One proton and six neutrons in the 0g9/2 shell with a Gaussian force: bounds on the lowest I = 3/2, T = 5/2 level

One proton and six neutrons occupy one j = 9/2 orbit, a finite basis of 20 states, as in the simplest model of ⁸⁷Nb on a ⁸⁰Zr core. In MeV,
H = −2 n₀ − 1.53 n₁ − 1.62 n₂ − 1.55 n₃ − 1.08 n₄ − 1.57 n₅ − 0.67 n₆ − 1.79 n₇ − 0.34 n₈ − 3.09 n₉,
where n_J counts the pairs of angular momentum J = 0, …, 9 (isospin 1 for even J, 0 for odd). The pair energies come, scaled and rounded, from an attraction ∝ exp(−r²/μ²) that acts only in even partial waves, with μ = 2 in units of the oscillator length. Bound E, the lowest of the seven levels with total spin I = 3/2 and isospin T = 5/2.

Bounds are rounded outwards (lower ones down, upper ones up), and the certificate's collected terms down. Gaps and percentages come from the printed numbers.

⟨H⟩ depends only on the mean n_J ≥ 0, so minimizing it under any conditions that every state obeys bounds E from below. There are 7·6/2 = 21 pairs, so E ≥ 21·(−3.09) = −64.89. Written as a sum over pairs, T² fixes Y = n₀ + n₂ + n₄ + n₆ + n₈ at T(T + 1)/2 + 3·7·5/8 = 35/2. Likewise I² fixes X = 2 n₁ + 6 n₂ + 12 n₃ + 20 n₄ + 30 n₅ + 42 n₆ + 56 n₇ + 72 n₈ + 90 n₉ at I(I + 1) + 7·5·j(j + 1) = 15/4 + 3465/4 = 870. These sum rules give −33.02, at n₀ = 235/24, n₈ = 185/24 and n₉ = 7/2.

The square of the rank-k multipole operator (k = 2, …, 9) can't be negative. Recoupled into pairs, it is G_k = 7 + 2 Σ R_k(J) n_J ≥ 0, with R_k(J) = −10(−1)^J{9/2 9/2 J; 9/2 9/2 k} (a 6j symbol). The isovector one (k ≥ 1) is G′_k = 21 + 2 (Σ_(J even) − 3 Σ_(J odd)) R_k(J) n_J ≥ 0. The SO(5) quasi-spin Casimir gives n₀ = [(7 − v)(19 − v)/4 + t(t + 1) − 35/4]/10 at seniority v and reduced isospin t. State counting allows (v, t) = (3, 3/2), (3, 1/2) and (5, 3/2), with n₀ = 11/10, 4/5 and 1/5, so 1/5 ≤ n₀ ≤ 11/10.

Of these 19 inequalities the minimum violates eight. Each step imposes the violated one that raises the bound most. Only the closest runners-up are named, and bounds come from the unrounded minima.
1. G₉ = 7 − (92378 n₀ − 75582 n₁ + 50388 n₂ − 27132 n₃ + 11628 n₄ − 3876 n₅ + 969 n₆ − 171 n₇ + 19 n₈ − n₉)/46189 is −12.6 there. Imposing G₉ ≥ 0 gives E ≥ −28.39, at n₂ ≈ 4.65, n₄ ≈ 7.66, n₈ ≈ 5.19 and n₉ = 7/2. In its place, G₃ (which was −18) would give −29.74, n₀ ≤ 11/10 would give −30.73 and G′₃ (which was −12) would give −30.79.
2. G′₁ = 21 − (198 n₀ − 570 n₁ + 174 n₂ − 450 n₃ + 118 n₄ − 234 n₅ + 30 n₆ + 78 n₇ − 90 n₈ + 486 n₉)/99 is −8.8 there. Imposing G′₁ ≥ 0 gives E ≥ −27.22, at n₁ ≈ 0.616, n₂ ≈ 6.29, n₄ ≈ 4.53, n₈ ≈ 6.68 and n₉ ≈ 2.88. In its place, G₈ (which was −1.4) would give −28.31, G₄ (which was −2.7) would give −28.32 and n₀ ≥ 1/5 would give −28.37.
3. G₄ = 7 + (2574 n₀ + 1534 n₁ + 39 n₂ − 1041 n₃ − 1051 n₄ − 51 n₅ + 984 n₆ + 664 n₇ − 1116 n₈ + 324 n₉)/1287 is −0.84 there. Imposing G₄ ≥ 0 gives E ≥ −27.20, at n₁ ≈ 0.616, n₂ ≈ 6.37, n₄ ≈ 4.15, n₆ ≈ 0.483, n₈ ≈ 6.50 and n₉ ≈ 2.88. In its place, n₀ ≥ 1/5 would give −27.20.
4. Imposing n₀ ≥ 1/5 gives E ≥ −27.18, at n₀ = 1/5, n₁ ≈ 0.616, n₂ ≈ 5.92, n₄ ≈ 4.51, n₆ ≈ 0.366, n₈ ≈ 6.50 and n₉ ≈ 2.88.
Now all 19 hold. For a certificate, subtract the conditions with rounded multipliers, collect terms, and give all 21 pairs the lowest coefficient:
H ≥ H − 0.46779 G₉ − 0.12848 G′₁ − 0.024157 G₄ − 0.069645 (n₀ − 1/5) − 2.1522 (Y − 35/2) − 0.0068022 (X − 870)
≥ 37.4536 − 3.0777 n₀ − 3.0777 n₁ − 3.0777 n₂ − 2.4709 n₃ − 3.0777 n₄ − 2.1161 n₅ − 3.0777 n₆ − 2.0839 n₇ − 3.0777 n₈ − 3.0776 n₉
≥ 37.4536 − 21·3.0777 ≥ −27.18.
Leaving out one group at a time, the linear program falls to −28.67 without the odd-rank G_k, to −28.29 without the G′_k, to −27.20 without the even-rank G_k and to −27.20 without seniority.

Trial states in this sector bound E from above. One of greatest G₂, with n_J ≈ 0.34, 0.41, 3.31, 0.53, 3.92, 0.79, 4.01, 0.36, 5.92, 1.40, gives E ≤ −22.64. The best I = 3/2, T = 5/2 vector in 142 determinants (80 ms), with n_J ≈ 0.47, 0.35, 3.07, 0.62, 3.88, 0.86, 4.28, 0.22, 5.79, 1.45, gives E ≤ −22.67. The best vector's excess of 4.51 MeV over −27.18 comes from the certificate's terms (multiplier times value in the unrounded state), led by 0.12848·13.5 for G′₁ (38%), 0.46779·2.64 for G₉ (27%), 0.9616·0.855 for n₅ (18%), 0.6068·0.618 for n₃ (8%) and 0.9938·0.222 for n₇ (5%). The other 4% is rounding and smaller terms.

For O of the form a†a†a† (T1) or a†a†a (T2), the three-body terms of O†O + OO† ≥ 0 cancel, which leaves 49 matrix conditions on the n_J, of size ≤ 10. Step 4 violates twelve, above all T2 at rank 3/2 and isospin 1/2. That one implies 74 n₀ + 33 n₁ + 6 n₂ − 6 n₃ − 6 n₄ + 29 n₅ + 88 n₆ + 27 n₇ − 55 n₈ + 34 n₉ ≥ 0, where step 4 has −184, and this cut alone gives −27.11. With all 49, a minimum (uncertified) has n_J ≈ 1.10, 0.56, 3.73, 0.62, 3.83, 0.00, 2.77, 0.00, 6.08, 2.32.
conditions | E ≥ | gap | time
sum rules | −33.02 | 575% | <1 ms
linear program | −27.18 | 251% | 4 ms
+ T1 | −27.18 | 251% | 30 ms
+ T2 | −25.28 | 145% | 70 ms
Gaps to the upper bound are shares of the 1.80 MeV of binding below −20.87, the mean energy of all T = 5/2 states. So −25.28 ≤ E ≤ −22.67 MeV, with the lower bound from the T2 row, whose own certificate isn't printed.

For 7 nucleons and I = 3/2, each isospin has its own value of Y, and so its own two lower bounds and upper bound:
T | levels | linear program | + T1, T2 | E ≤
1/2 | 32 | −34.29 | −32.80 | −31.02
3/2 | 24 | −31.67 | −30.18 | −28.03
5/2 | 7 | −27.18 | −25.28 | −22.67
7/2 | 1 | −17.60 | −17.41 | −16.62
This proves that T = 1/2 lies lowest, by at least 0.84 MeV.